Two bosons and an impurity in a one-dimensional trap

Two identical bosons A of mass 3 and an atom B of mass 1 move on a continuous line, each in a harmonic trap with ħ = ω = 1. Pairs repel by gδ(x − x′), with g(AA) = 2 and g(AB) = 3. E is the lowest level of even parity of the internal motion, without the centre of mass's ½.

Bounds are rounded outwards (lower ones down, upper ones up). Gaps come from the printed numbers.

In mass-scaled coordinates this is a plane oscillator, where a pair of reduced mass μ makes a δ line of strength γ = g√μ: 2√(3/2) = 2.4495 for AA and 3√(3/4) = 2.5981 for AB. Each ordering fills a wedge of angle φ, with cos²φ = (3/2) × (3/4)/3² = 1/8 (69.295°) for AAB and cos²φ = (3/4) × (3/4)/1² = 9/16 (41.410°) for ABA. Free levels are 1, 3, 3, 5, 5, 5, 7, 7, …, and hard cores on all three pairs give 1 + 180°/69.295° in AAB, so 1 ≤ E ≤ 3.598.

In the free state with (0, 0) quanta along and across AA, √π V = 2.4495 + 2 × 2.5981 ≈ 7.646, so first order estimates 1 + 7.646/√π = 5.314, beyond even the hard-core value.

Weinstein weakens each line by letting it act on only n Hermite modes. With G their free resolvent, each negative eigenvalue of 1/γ + G(ε) is a level lifted above ε. Take ε = 2.28 and the mode exp(−x²/2), which leaves 1.78 for the motion across. On one line G = Γ(−0.64)/2Γ(−0.14) = 0.2452. Between lines √π G = Σⱼ C(2j, j) 4⁻ʲ cos²ʲφ/(2j + 1 − ε):
AA and AB: −1/1.28 + (1/16)/0.72 + (3/512)/2.72 + (5/8192)/4.72 + 6.68×10⁻⁵/6.72 + …, so the whole series gives G = −0.3905
AB and the other AB: −1/1.28 + (9/32)/0.72 + (243/2048)/2.72 + 0.0556/4.72 + 0.0274/6.72 + …, so G = −0.1852.
On AA and the normalized sum of the AB modes (whose coupling to AA gains √2), 1/γ + G = [[0.4082 + 0.2452, −0.5523], [−0.5523, 0.3849 + 0.2452 − 0.1852]], with eigenvalues −0.013 and 1.11. Of one free level under 2.28, none can stay, so E ≥ 2.28. At 2.33, [[0.702, −0.524], [−0.524, 0.527]] lifts zero of one, too few.

Rayleigh–Ritz with polynomials in each wedge's polar coordinates gives upper bounds. Gaps are relative to the shift from 1, about 1.77.
n | trial functions | lower | upper | gap | time
1 | 6 | 2.28 | 2.91 | 36% | 60 ms
2 | 15 | 2.726 | 2.770 | 2.5% | 70 ms
4 | 45 | 2.7619 | 2.7682 | 0.36% | 0.12 s
8 | 91 | 2.7666 | 2.7682 | 0.090% | 0.16 s
16 | 191 | 2.76772 | 2.76813 | 0.023% | 0.29 s
32 | 305 | 2.76800 | 2.76813 | 0.0073% | 0.66 s
So 2.76800 ≤ E ≤ 2.76813. Eight modes give 2.025 without AA (whose trial ⟨V⟩ is 0.313) and 1.638 without AB (whose trial ⟨V⟩ is 0.332).

The same methods enclose the other low levels of this symmetry.
level | free | bounds (lower at n = 8) | all cores hard
second | 3 | [4.30517, 4.30540] | 1 + 180°/41.410° ≈ 5.347 in ABA
third | 3 | [4.6302, 4.6348] | 3 + 180°/69.295° ≈ 5.598 in AAB
fourth | 5 | [5.526213, 5.526246] | 1 + 360°/69.295° ≈ 6.195 in AAB
fifth | 5 | [6.21495, 6.21571] | 3 + 180°/41.410° ≈ 7.347 in ABA
sixth | 5 | [6.5226, 6.5323] | 5 + 180°/69.295° ≈ 7.598 in AAB

Scaling all couplings:
g(AA), g(AB) | lower at n = 16 | upper
0.2, 0.3 | 1.382464 | 1.382487
1, 1.5 | 2.27965 | 2.28003
4, 6 | 3.14039 | 3.14063
20, 30 | 3.502912 | 3.502953